Cutting a 15-site piece of the square lattice into fragments: lower bounds in the Hubbard model

The sites, with one orbital each, lie on a square grid:

 1   2       3
 4   5   6   7   8
 9  10      11  12  13
                14  15

The 18 nearest-neighbour bonds are 1–2, 4–5–6–7–8, 9–10, 11–12–13, 14–15, 1–4, 2–5, 3–7, 4–9, 5–10, 7–11, 8–12, 12–14 and 13–15. The Hamiltonian is H = −t Σ hᵢⱼ + U Σ nᵢ↑nᵢ↓, where hᵢⱼ = Σσ (c†ᵢσ cⱼσ + h.c.) hops along a bond. Here t = 1 and U = 12, so energies are in units of t.

We bound E₀, the lowest energy of this finite lattice model with 15 electrons, using interacting pieces of at most six sites.

Bounds are rounded outwards (lower ones down, upper ones up, after a tiny safety margin that can shift even round values). Gaps and percentages come from the printed numbers.

From above, the best determinant found, with Sᶻ = 3/2, gives −2.946 and a matrix-product state of bond dimension 200 gives E₀ ≤ −3.706, with a hopping energy of −7.09. For a lower bound, put xᵢ = nᵢ − 1 and qᵢ = xᵢ²/2. Since Σxᵢ = 0, the on-site terms equal 12Σqᵢ. If H is cut into pieces, E₀ is at least the sum of their lowest eigenvalues, each taken over all electron numbers N and spins S (Anderson's bound).

Start with the bonds. Each term is shared equally among those of the 18 pieces that contain it. Like pieces share a row.

piece | how many | N, S | energy ≥
−h₁₂ + 6(q₁ + q₂) | 4 | 2, 0 | −0.6056
−h₁₄ + 6q₁ + 4q₄ | 2 | 2, 0 | −0.7016
−h₂₅ + 6q₂ + 3q₅ | 10 | 2, 0 | −0.7604
−h₃₇ + 12q₃ + 3q₇ | 1 | 2, 0 | −0.5001
−h₄₅ + 4q₄ + 3q₅ | 1 | 2, 0 | −0.9076

So E₀ ≥ −4×0.6056 − 2×0.7016 − 10×0.7604 − 0.5001 − 0.9076 = −12.8373. The pieces' ground states disagree: ⟨q₇⟩ is 0.029 in {3, 7} but 0.063 in {7, 11} (the symmetry-averaged trial state has 0.030). Moving a little of a term to the piece where it contributes the higher energy raises the sum.

The next table tunes the shares, then adds a free-electron piece that spans the whole graph (its minimum is −Σ|one-electron levels|), and then lets overlapping pieces trade terms Sᵢ·Sⱼ, xᵢxⱼ and longer hops that cancel in the sum. A piece that lies inside a larger one is dropped. A linking piece is a bond that those rings miss, with its neighbours if that makes at most six.

pieces | how many | sites in each | equal | tuned | free piece | trades | gap/hopping energy | seconds
bonds | 18 | 2 | −12.84 | −12.64 | −11.76 | −11.76 | 114% | 0.7
stars (a site and its neighbours) | 14 | 3–5 | −6.75 | −4.74 | −4.74 | −4.54 | 12% | 4.0
connected triples | 31 | 3 | −7.91 | −6.19 | −6.19 | −6.13 | 34% | 7.5
squares with linking pieces | 6 | 4–6 | −5.50 | −4.61 | −4.61 | −4.45 | 10% | 12
connected sets of four | 45 | 4 | −7.32 | −4.78 | −4.78 | −4.51 | 11% | 18
fused squares (joined in pairs where they share a bond) with linking pieces | 5 | 4–6 | −5.26 | −4.39 | −4.39 | −4.26 | 7.8% | 15

For the fused squares with linking pieces, the three steps remove 56%, 0% and 8% of the equal shares' gap.

Here is a whole certificate on the fused squares with linking pieces, with the shares from the column “tuned” rounded. A piece's slack is its mean in the trial state less its bound.

piece | copies | N, S | energy ≥ | slack
−(h₁₂ + h₁₄ + h₄₉ + h₉,₁₀) − 0.5(h₂₅ + h₄₅ + h₅,₁₀) + 12(q₁ + q₉) + 11.1(q₂ + q₁₀) + 11.7q₄ − 0.4q₅ | 1 | 5, 1/2 or 7, 1/2 | −1.300 | 0.052
−0.5(h₂₅ + h₄₅ + h₅,₁₀) − 0.8h₅₆ − 0.2h₆₇ + 0.9(q₂ + q₁₀) + 0.3q₄ + 12.5q₅ + 6q₆ | 1 | 6, 1 | −0.534 | 0.105
−h₃₇ − 0.2h₅₆ − 0.8h₆₇ − 0.5(h₇₈ + h₇,₁₁) + 12q₃ − 0.1q₅ + 6q₆ + 12.2q₇ + 0.4(q₈ + q₁₁) | 1 | 5, 3/2 or 7, 3/2 | −0.666 | 0.082
−0.5(h₇₈ + h₇,₁₁) − (h₈,₁₂ + h₁₁,₁₂) − 0.2q₇ + 11.6(q₈ + q₁₁) + 6.4q₁₂ | 1 | 4, 0 | −0.855 | 0.269
−(h₁₂,₁₃ + h₁₂,₁₄ + h₁₃,₁₅ + h₁₄,₁₅) + 5.6q₁₂ + 12(q₁₃ + q₁₄ + q₁₅) | 1 | 4, 0 | −1.084 | 0.225

So E₀ ≥ −1.300 − 0.534 − 0.666 − 0.855 − 1.084 = −4.439. The slacks add up to 0.733, which is this certificate's gap, and 37% of that lies in the piece on {7, 8, 11, 12}. The best entry in the table of all the cuts gives −4.26 ≤ E₀ ≤ −3.706.